Temple's bound for an excited level of He₆H₂¹³⁺ as a piece of the simple cubic lattice

Nuclei 1–8, of charges 2, 2, 1, 1, 2, 2, 2, 2, are fixed at (0,0,0), (0,1,0), (1,1,0), (1,1,1), (1,2,0), (1,2,1), (2,0,1) and (2,1,1), in units of 1.5. An electron in ℝ³, at distances r₁, …, r₈ from them, has H = −½Δ − 2/r₁ − 2/r₂ − 1/r₃ − 1/r₄ − 2/r₅ − 2/r₆ − 2/r₇ − 2/r₈ in atomic units. We enclose the lowest level E that transforms like x under C₂, about the centroid, from a trial function's mean ⟨H⟩ and variance σ².

Bounds are rounded outwards (lower ones down, upper ones up), and gaps come from the printed numbers. Each basis's ⟨H⟩ and Eckart's numerator are rounded up, and ρ and Eckart's denominator down.

The point group C₂ makes the sites within {1,7}, {2,8}, {3,4} and {5,6} equivalent. The distances, which the sums use unrounded, are
site | to 1 | to 2 | to 3 | to 4 | to 5 | to 6 | to 7 | to 8 | others' charge/distance, summed
1 | 0 | 1.5 | 2.12 | 2.60 | 3.35 | 3.67 | 3.35 | 3.67 | 4.47
2 | 1.5 | 0 | 1.5 | 2.12 | 2.12 | 2.60 | 3.67 | 3.35 | 5.32
3 | 2.12 | 1.5 | 0 | 1.5 | 1.5 | 2.12 | 2.60 | 2.12 | 6.93
5 | 3.35 | 2.12 | 1.5 | 2.12 | 0 | 1.5 | 3.67 | 2.60 | 5.32

All trial functions below have E's symmetry. If ρ is at most the next level of that symmetry, then ⟨(H−E)(H−ρ)⟩ ≥ 0, so E ≥ ⟨H⟩ − σ²/(ρ − ⟨H⟩) once ⟨H⟩ < ρ. Birman–Schwinger with N Sturmian shells on each of the 8 sites and a bounded tail certifies these floors under the first three such levels:
N | lowest | second | third | time
2 | −18.1 | −18.0 | −18.0 | 20 ms
4 | −9.96 | −9.79 | −9.75 | 30 ms
6 | −8.11 | −7.70 | −7.42 | 0.1 s
8 | −7.71 | −7.16 | −6.65 | 0.7 s
9 | −7.647 | −7.063 | −6.515 | 1.6 s
So take ρ = −7.07.

As a first trial function u, add up
3e^(−3rᵢ²) for i = 1, and its negative for i = 7;
2e^(−0.4rᵢ²) + 10e^(−3rᵢ²) for i = 2, and its negative for i = 8;
e^(−0.4rᵢ²) + 2e^(−3rᵢ²) for i = 3, and its negative for i = 4;
2e^(−3rᵢ²) for i = 5, and its negative for i = 6.
With T = −½Δ and V = T − H, normalized u has ⟨T⟩ = 2.034, ⟨V⟩ = 9.218, ‖Tu‖² = 11.87, 2⟨Tu,Vu⟩ = 51.18 and ⟨V²⟩ = 97.53. So ⟨H⟩ is in [−7.184, −7.183] and σ² = ‖Hu‖² − ⟨H⟩² ≈ 11.87 − 51.18 + 97.53 − 51.61, from unrounded integrals, is at most 6.62, which gives E ≥ −7.184 − 6.62/0.113 ≥ −65.8.

Now give each site Gaussians with exponents 0.03×2.5ʲ, j = 0–32 for s, 0–16 for p, 0–7 for d and 2–5 for f, and keep their combinations of that symmetry; the interval integrals take 35 s. Temple uses the Ritz vector, and Lehmann's bound is Temple's maximized over the basis, which grows in j or in angular momentum, whichever gives the smaller σ². The split is the percentage of σ² within 0.06 of a site, from 0.06 to 0.6, and beyond 0.6 (uncertified).
basis | size | ⟨H⟩ | σ² ≤ | split | Temple | Lehmann | its gap/(−E)
s, j≤4 | 20 | −7.188 | 4.37 | 32/52/16 | −44.23 | −42.84 | 473%
s, j≤7 | 32 | −7.405 | 3.59 | 75/16/9 | −18.13 | −16.70 | 123%
s, j≤11 | 48 | −7.413 | 1.09 | 60/12/28 | −10.60 | −10.34 | 39%
s, j≤16 | 68 | −7.413 | 0.499 | 15/25/60 | −8.87 | −8.75 | 18%
sp, j≤16 | 272 | −7.531 | 0.101 | 63/8/29 | −7.76 | −7.73 | 2.6%
sp, j≤21 | 292 | −7.5315 | 0.0448 | 17/18/65 | −7.629 | −7.610 | 1.0%
spd, j≤21 | 452 | −7.5362 | 0.00869 | 73/7/20 | −7.555 | −7.554 | 0.24%
spd, j≤26 | 472 | −7.53621 | 0.00308 | 24/19/57 | −7.5429 | −7.5417 | 0.073%
spdf, j≤26 | 584 | −7.53635 | 0.000835 | 78/8/14 | −7.5382 | −7.5381 | 0.023%
spdf, j≤32 | 608 | −7.536357 | 0.000236 | 23/27/50 | −7.53687 | −7.53676 | 0.0053%
In the last row Temple's bound is 0.000236/0.466 ≈ 0.00051 under ⟨H⟩, and beats the Sturmian floor −7.647.

Raising the top exponent from 6.7×10⁸ to 1.6×10¹¹ divides σ² by 3.5 and lifts Temple's bound by 0.0013, while the unrounded ⟨H⟩ moves by less than 10⁻⁹. A missing cusp costs variance in proportion to (charge × ψ)² at the site. The best ψ has |ψ| = 0.33 at {1,7}, |ψ| = 0.99 at {2,8}, |ψ| = 0.20 at {3,4} and |ψ| = 0.23 at {5,6}, which, counting every site, predicts shares of 9%, 85%, 1% and 5%; within 0.06 of the sites, the row spdf, j≤26 has 10%, 84%, 1% and 5%.

Leaving out some of the 608 functions moves the two unrounded bounds as follows:
left out | ⟨H⟩ rises by | Lehmann falls by
j>11 | 3.1×10⁻⁵ | 1.1
exponents up to 0.075 | 1.1×10⁻⁷ | 2.9×10⁻⁶
p | 0.0036 | 0.11
d | 0.0024 | 0.036
f | 0.00014 | 0.0037
those on {1,7} | 0.021 | 0.12
those on {2,8} | 0.18 | 5.1
those on {3,4} | 0.0038 | 0.072
those on {5,6} | 0.0077 | 0.015

The second level's floor from N = 6, −7.70, is under E itself and can't serve as ρ. With ρ = −7.16 from N = 8, Temple's last gap would be 0.00063 in place of 0.00051. Lehmann's method with two levels under ρ = −6.52 gives E ≥ −7.53655. Its floor for the second level of this symmetry, with the second Ritz value, puts that level in [−6.90787, −6.90735], which is [0.62848, 0.62920] above E. By Eckart's inequality, at most (⟨H⟩ − E)/(ρ − E) ≤ 0.00020/0.466 ≤ 0.00043 of the last Ritz vector's squared norm lies outside the true state. Altogether −7.53655 ≤ E ≤ −7.536357.